How a potential on C3 polarizes the rest of aniline

Aniline, C₆H₇N, is the planar ring C(NH₂)–CH–CH–CH–CH–CH, numbered 1 to 6 in that order, with N7 on C1. The ring atoms lie on a circle in the yz plane, with z pointing from its centre to C1 and numbers increasing from +z towards +y, and outside bonds are radial (120° angles within substituents). Its bonds, and their symmetric copies, are C1–C2 = 1.41, C2–C3 = 1.39, C3–C4 = 1.40, C1–N7 = 1.38, N–H = 1.01 and C–H = 1.09 Å. Ĥ is the Coulomb Hamiltonian of 8 π electrons (42 more are frozen) in 7 orbitals: π₁² π₂² π₃² π₄² of Hartree–Fock (RHF) in cc-pVDZ, and the 3 virtual π combinations closest to the STO-3G space. Its rounded integrals define a finite-basis problem, not the continuum one. Energies are in Eh, with totals counted from E(RHF) = −285.754 Eh. The Fock levels are π₁ −0.527 (30% on N7), π₂ −0.437 (40% on N7), π₃ −0.332 (27% each on C2 and C6), π₄ −0.277 (29% on C4), π₅ 0.250 (27% each on C3 and C5), π₆ 0.265 (36% on C1) and π₇ 0.479 (19% on C1). Percentages are uncertified weights of orbitals on atoms and, below, of vectors in excitations i → a of the RHF determinant (only the largest are listed).

ψ is the lowest of 260 ¹A₁ states (in C₂v), with energy E₀. Let O_b be the number of π electrons on atom b, in Löwdin-orthogonalized projections of the valence STO-3G functions. Adding −εO_a to Ĥ, where a is C3, changes ⟨O_b⟩ by εR_b to first order. Bound R_b, first when b is C5. Bounds are rounded outwards. Widths are taken from the printed bounds; other table entries, intermediate steps and diagnostics use unrounded values.

As an exception, the self-response's ratio to the uncoupled one comes from the printed numbers. Its range is rounded outwards.

R_b = 2⟨f|K⁻¹|g⟩, where K = Ĥ − E₀, and f and g are the parts of O_aψ and O_bψ orthogonal to ψ. An untimed diagonalization, then verified, supplies ψ and the gap in K ⪰ Δ for each symmetry in which f has a part:
symmetry | states | lowest state | Δ | f consists of | ‖f‖ | ‖g‖ | ⟨f, g⟩
¹A₁ | 259 | 73% π₄ → π₆ | 0.345 | 46% π₃ → π₅ and 19% π₂ → π₇ | 0.4336 | 0.4336 | 0.188
¹B₂ | 230 | 49% π₄ → π₅ | 0.241 | 30% π₃ → π₇ and 30% π₂ → π₅ | 0.426 | 0.426 | −0.1815

For any x and y, with residuals r = f − Kx and s = g − Ky, J = ⟨f, y⟩ + ⟨x, s⟩ is off by ⟨r|K⁻¹|s⟩. As ‖2K⁻¹ − 1/Δ‖ ≤ 1/Δ, R_b lies in 2J + (⟨r, s⟩ ± ‖r‖‖s‖)/Δ, summed over symmetries (Barnsley–Robinson). With x = y = 0 this is (0.1880 ± 0.4336×0.4336)/0.345 + (−0.1815 ± 0.4260×0.4260)/0.241 ≈ [−1.51, 1.09]. Taking x = f/ω, with f's mean excitation energy ω = 0.506 and 0.526, and y likewise, gives 0.0529 + (0.01327 ± 0.1152×0.1152)/0.345 + (−0.004795 ± 0.06925×0.06925)/0.241 ≈ [0.01, 0.13]. Later rows make J stationary in larger spaces: the span of O_cψ over all atoms c, or excitations of the determinant. Widths are relative to the uncertified R_b = 0.0847.
x and y | dimension | ms | 2J | centre shift | ± | R_b | relative width | R_a
x = y = 0 | 0 | 2 | 0 | −0.208 | 1.298 | [−1.51, 1.09] | 3070% | [0.00, 2.60]
x ∝ f, y ∝ g | 2 | 2 | 0.053 | 0.019 | 0.058 | [0.01, 0.13] | 142% | [1.43, 1.56]
span of all O_cψ | 6 | 2 | 0.0479 | 0.0249 | 0.0497 | [0.023, 0.123] | 118% | [1.444, 1.545]
singles | 12 | 3 | 0.114 | −0.133 | 0.437 | [−0.46, 0.42] | 1040% | [1.29, 2.17]
up to doubles | 90 | 3 | 0.089 | −0.06 | 0.301 | [−0.28, 0.34] | 732% | [1.36, 1.97]
up to triples | 254 | 3 | 0.0854 | −0.0057 | 0.0166 | [0.063, 0.097] | 40% | [1.491, 1.525]
up to quadruples | 419 | 5 | 0.0847 | −0.0013 | 0.0063 | [0.077, 0.090] | 15% | [1.494, 1.508]
up to quintuples | 479 | 5 | 0.0846901 | 0.0000027 | 0.0000141 | [0.084678, 0.084707] | 0.034% | [1.495997, 1.496026]

2J is no bound off the diagonal: it is too high in the row 'singles' and too low in 'x ∝ f, y ∝ g'. Pooling the symmetries, with one gap and total norms, would make the doubles' interval 1.2 times as wide. The 6 vectors made from the correlated ψ give an interval 6.2 times narrower than the 90 excitations of the determinant.

For all atoms, beside the uncertified sum over uncoupled RHF orbitals:
b | bonds from C3 | ⟨f, g⟩ | uncoupled | x ∝ f, y ∝ g | span of all O_cψ | up to quintuples | first of all the trial spaces to fix the sign
C3 | 0 | 0.3695 | 1.450 | [1.43, 1.56] | [1.444, 1.545] | [1.495997, 1.496026] | x ∝ f, y ∝ g
C2 | 1 | −0.1809 | −0.620 | [−0.78, −0.64] | [−0.77, −0.65] | [−0.715520, −0.715451] | x ∝ f, y ∝ g
C4 | 1 | −0.1720 | −0.576 | [−0.725, −0.628] | [−0.721, −0.633] | [−0.685433, −0.685396] | x ∝ f, y ∝ g
C1 | 2 | 0.0074 | 0.014 | [0.028, 0.129] | [0.036, 0.127] | [0.088570, 0.088653] | x ∝ f, y ∝ g
C5 | 2 | 0.0065 | 0.017 | [0.01, 0.13] | [0.023, 0.123] | [0.084678, 0.084707] | x ∝ f, y ∝ g
C6 | 3 | −0.0292 | −0.283 | [−0.33, −0.18] | [−0.32, −0.20] | [−0.268004, −0.267935] | x ∝ f, y ∝ g
N7 | 3 | −0.0013 | −0.002 | [−0.035, 0.024] | [−0.025, 0.019] | [−0.000492, −0.000399] | up to quintuples

The signs provably alternate with the number of bonds. By the best bounds on R_a, the self-response is 1.03 to 1.04 times the uncoupled one.